Exactly solvable pieces for the mixed-spin (3/2, 2) Heisenberg model on the two-sublattice honeycomb lattice

Spins 3/2 (A sites) and 2 (B sites) sit on the infinite honeycomb lattice. Its 2D cell has two sites (A, B), and B(−1,0) is B shifted by (−1,0) cells. Each cell's three bonds are equivalent, with J = 1: A–B, A–B(−1,0), A–B(0,−1).
H = Σ J Sᵢ·Sⱼ counts each bond once, with ħ = 1. Bound the ground-state energy per site, e.

Decimal bounds are rounded outwards (lower ones down, upper ones up). Gaps and percentages come from the printed numbers.

Let c be the mean of ⟨S·S⟩ over the bonds. There are 3/2 bonds per site, so e = (3/2)c. An operator inequality on a small piece, averaged over its symmetry copies, constrains c in any state. Minimizing e under such constraints gives a lower bound. A piece's sites are numbered as listed, and a sum of spins shares its letter with its quantum number.

Single bonds allow −9/2 ≤ c ≤ 3 for spins 3/2 and 2, so e ≥ −27/4, with the optimum c = −9/2.

Stars.
(a) On the three-arm star {A, B, B(−1,0), B(0,−1)}, K = S₂+S₃+S₄ and T = S₁+K give S₁·K = (1/2)T(T+1) − (1/2)K(K+1) − 15/8, with minimum −21/2 at (K, T) = (6, 9/2) (next −9 at (5, 7/2), then −15/2 at (4, 5/2)). Its three bonds give 3c ≥ −21/2, which the last optimum's −27/2 violates.
By (a), e = (1/2)(3c) ≥ −21/4, now at c = −7/2.

Trial states give upper bounds.
Put B down and A up in every cell. Then 3 of 3 bonds are antiparallel, so c = −3 and e ≤ −9/2 = −4.5.
On each antiparallel bond, with i up and j down, now apply exp(−2iθ SˣᵢSʸⱼ), and write s = sin θ, u = cos θ. These gates commute, and a partner of spin S shortens a site's mean spin by u^(2S). Summing 2S over a site's partners gives m = 12 (A) and 9 (B). With g = uᵐ⁻¹, a gated bond's ⟨S·S⟩ is multiplied by gᵢgⱼ + s(gᵢ + gⱼ):
  c = −3u¹⁹ − 3su⁸ − 3su¹¹
At s = 0.1, c ≈ −3.29886 and e ≤ −4.9482.

Each row keeps the pieces above it, except in the last column. Gaps run from the exact fractions above to the −4.9482 of the gated state, relative to its magnitude.
pieces added | inequalities kept for these pieces (the strongest for each left side) | e ≥ | gap | e ≥ from these and single bonds
single bonds | 2 | −6.7500 | 36% | −6.7500
stars | 1 | −5.2500 | 6.1% | −5.2500

So −5.2500 ≤ e ≤ −4.9482.